The Neumann gap of a polyomino of 15 squares

· · A B ·
C D E F G
H I J K L
M · N O ·

With ∂ψ/∂n = 0 on the boundary of these 15 unit squares, the continuum −∇² has λ₁ = 0. Bound λ₂. Where does the comparison with a graph lose?

Bounds are rounded outwards (lower ones down, upper ones up). Widths come from the printed bounds.

Let m be the mean of ψ on a square. Over adjacent pairs, Σ(m − m′)² ≤ ∫|∇ψ|², and the variance within the squares is at most ∫|∇ψ|²/π². Adding the variances between and within them gives 1/λ₂ ≤ 1/a + 1/π², where a is the gap of the squares' graph Laplacian.

Dropping BF, HI, IJ, JK, KL and NO leaves a tree. Join every pair of squares by its path. By Cauchy–Schwarz, 15/a is at most the largest total length of the paths through one link.

link | smaller side | sizes | each side's summed distances to it | total length
DE | CDHIM | 5, 10 | 7, 17 | 5×10 + 10×7 + 5×17 = 205
EF | FGKLO | 5, 10 | 6, 18 | 5×10 + 10×6 + 5×18 = 200
CD | CHM | 3, 12 | 3, 28 | 3×12 + 12×3 + 3×28 = 156
CH | HM | 2, 13 | 1, 40 | 2×13 + 13×1 + 2×40 = 119
FG | GL | 2, 13 | 1, 31 | 2×13 + 13×1 + 2×31 = 101
FK | KO | 2, 13 | 1, 31 | 2×13 + 13×1 + 2×31 = 101
AE | AB | 2, 13 | 1, 26 | 2×13 + 13×1 + 2×26 = 91
EJ | JN | 2, 13 | 1, 26 | 2×13 + 13×1 + 2×26 = 91
HM | M | 1, 14 | 0, 53 | 14 + 53 = 67
GL | L | 1, 14 | 0, 44 | 14 + 44 = 58
KO | O | 1, 14 | 0, 44 | 14 + 44 = 58
AB | B | 1, 14 | 0, 39 | 14 + 39 = 53
JN | N | 1, 14 | 0, 39 | 14 + 39 = 53
DI | I | 1, 14 | 0, 33 | 14 + 33 = 47

So a ≥ 3/41 and λ₂ ≥ 0.0726. The full Laplacian has the diagonal (2, 2, 2, 3, 4, 4, 2, 3, 3, 4, 4, 2, 1, 2, 2). With 0.284 taken off it, the pivots are 1.72, 1.13, 1.72, 2.13, 2.36, 1.86, 1.18, 1.92, 1.11, 0.940, −1.26, 6.21, 0.198, 1.51, 0.017. Only K's is negative, so a > 0.284 and λ₂ ≥ 0.276. From above, try a bilinear ψ with these corner values:

  ·   ·  −5  −6  −8   ·
 15  11   0  −6 −10 −12
 16  12   3  −5 −10 −12
 20  16   1  −6  −9 −12
 21  22  −5  −6  −8   ·

Summed from A to O, ∫|∇ψ|² = (136 + 64 + 102 + 628 + 322 + 124 + 24 + 192 + 906 + 352 + 100 + 40 + 112 + 186 + 40)/6 = 1664/3, ∫ψ² = (712 + 2056 + 6612 + 1834 + 304 + 2224 + 4368 + 9312 + 2748 + 286 + 2074 + 4180 + 14092 + 660 + 1912)/36 = 26687/18 and ∫ψ = 0. Without its mean, ψ gives λ₂ ≤ 0.375. On triangles of diameter h, Crouzeix–Raviart elements with Liu's correction, and conforming linear ones, give these lower and upper bounds:

h | edges | lower | upper | width/upper | time
1 | 100 | 0.305 | 0.376 | 19% | 9 ms
1/2 | 380 | 0.324 | 0.351 | 7.7% | 20 ms
1/4 | 1480 | 0.331 | 0.342 | 3.2% | 40 ms
1/8 | 5840 | 0.3345 | 0.3385 | 1.2% | 0.3 s (also bounding λ₃ to λ₆)

Test each step on an accurate normalized trial state, of energy 0.3365 (uncertified). Its Σ(m − m′)² is 0.2807, which is 83% of that energy. Its means carry 97.4% of the norm, and their Rayleigh quotient on the graph is 0.288, against a ≈ 0.285. The largest jumps in m are 0.25 at IJ, 0.23 at DE, 0.21 at HI and 0.17 at CD.